An electron in a spherical shell with a metal core and a Robin wall: local-energy bounds

In effective atomic units, H = −½∇² − 1/(r² − 4) acts in the 3D continuum region 2 < r < 4, with ψ = 0 at r = 2 and ∂ψ/∂r = −0.25ψ at r = 4. The potential is the attraction to the electron's image in a grounded metal core. Bound E, the lowest level with ℓ = 1, from both sides. Levels are counted within that sector.

Bounds are rounded outwards (lower ones down, upper ones up). Gaps come from the printed numbers.

Put r = 2 + 2x and write the radial function as f(x)/r. On 0 < x < 1,
  Hf = [−(2x + 5x² + 4x³ + x⁴)f″ − 2f]/(16x + 40x² + 32x³ + 8x⁴).
The boundary conditions are f(0) = 0 and f′(1) = 0. If f > 0 inside, E lies between the extremes of the local energy e = Hf/f (Barta). For e to stay finite, f needs f″(0) = −f′(0).

Degree 2 allows:
  f = x(2 − x) = 2x − x²,
  f′ = 2 − 2x,
  f″ = −2,
  (16x + 40x² + 32x³ + 8x⁴)·Hf = 12x² + 8x³ + 2x⁴,
  e = (6 + 4x + x²)/(16 + 32x + 12x² − 8x³ − 4x⁴).
Expand both polynomials in x^j(1 − x)^(4 − j):
j | numerator | denominator | ratio
0 | 6 | 16 | 0.375
1 | 28 | 96 | 0.292
2 | 49 | 204 | 0.240
3 | 38 | 176 | 0.216
4 | 11 | 48 | 0.229
The denominators are positive, so f has no other zero and e is a weighted mean of the ratios. Rows 3 and 0, rounded outwards, prove 0.215 ≤ E ≤ 0.375.

Degree 8 does better:
  f = x(126 − 63x + 23x² − 48x³ + 46x⁴ − 28x⁵ + 11x⁶ − 2x⁷) = 126x − 63x² + 23x³ − 48x⁴ + 46x⁵ − 28x⁶ + 11x⁷ − 2x⁸,
  f′ = 126 − 126x + 69x² − 192x³ + 230x⁴ − 168x⁵ + 77x⁶ − 16x⁷,
  f″ = −126 + 138x − 576x² + 920x³ − 840x⁴ + 462x⁵ − 112x⁶,
  (16x + 40x² + 32x³ + 8x⁴)·Hf = 480x² + 920x³ + 710x⁴ − 846x⁵ + 228x⁶ + 332x⁷ − 444x⁸ − 14x⁹ + 112x¹⁰,
  e = (240 + 460x + 355x² − 423x³ + 114x⁴ + 166x⁵ − 222x⁶ − 7x⁷ + 56x⁸)/(1008 + 2016x + 940x² − 428x³ − 476x⁴ + 20x⁵ + 72x⁶ − 60x⁷ + 24x⁸ + 12x⁹ − 8x¹⁰).
Expand both polynomials in x^j(1 − x)^(10 − j):
j | numerator | denominator | ratio
0 | 240 | 1008 | 0.23810
1 | 2860 | 12096 | 0.23644
2 | 15295 | 64444 | 0.23734
3 | 47777 | 200628 | 0.23814
4 | 96133 | 403872 | 0.23803
5 | 130287 | 548848 | 0.23738
6 | 120723 | 509548 | 0.23692
7 | 75560 | 318872 | 0.23696
8 | 30490 | 128604 | 0.23708
9 | 7136 | 30160 | 0.23660
10 | 739 | 3120 | 0.23686
Rows 1 and 3 prove 0.23644 ≤ E ≤ 0.23814. Subdivision sharpens that to 0.23679 ≤ E ≤ 0.23810, with e least near x = 0.94.

The next level in the sector is Δ ≈ 2.35 higher. Polynomials fitted to flatten e about a numerical solution's energy, checked exactly, give:
degree | lower | upper | gap/Δ | seconds
4 | 0.210 | 0.295 | 0.036 | 0.007
6 | 0.2348 | 0.2396 | 0.0020 | 0.009
8 | 0.23695 | 0.23720 | 1.1e-4 | 0.01
10 | 0.237067 | 0.237079 | 5.1e-6 | 0.02
13 | 0.237072996 | 0.237073083 | 3.7e-8 | 0.03

At E ≈ 0.2371 the eigenfunction's series begins x − 0.5x² + 0.184x³ − 0.395x⁴ + 0.438x⁵, and f/126 begins x − 0.5x² + 0.183x³ − 0.381x⁴ + 0.365x⁵. The printed f of degree 8 has ⟨r⟩ ≈ 3.381, against 3.381 for the eigenfunction (both uncertified). Its bounds are 5.6e-4 Δ apart, while its mean energy is only 1.2e-8 Δ above E (from unrounded values).

Local-energy bounds on the lowest level at four values of ℓ:
ℓ | lower | upper
0 | 0.1444 | 0.1445
1 | 0.2370 | 0.2371
2 | 0.4205 | 0.4206
3 | 0.6915 | 0.6916
So E lies above the lowest level of ℓ = 0, and below every level of ℓ = 2 and 3.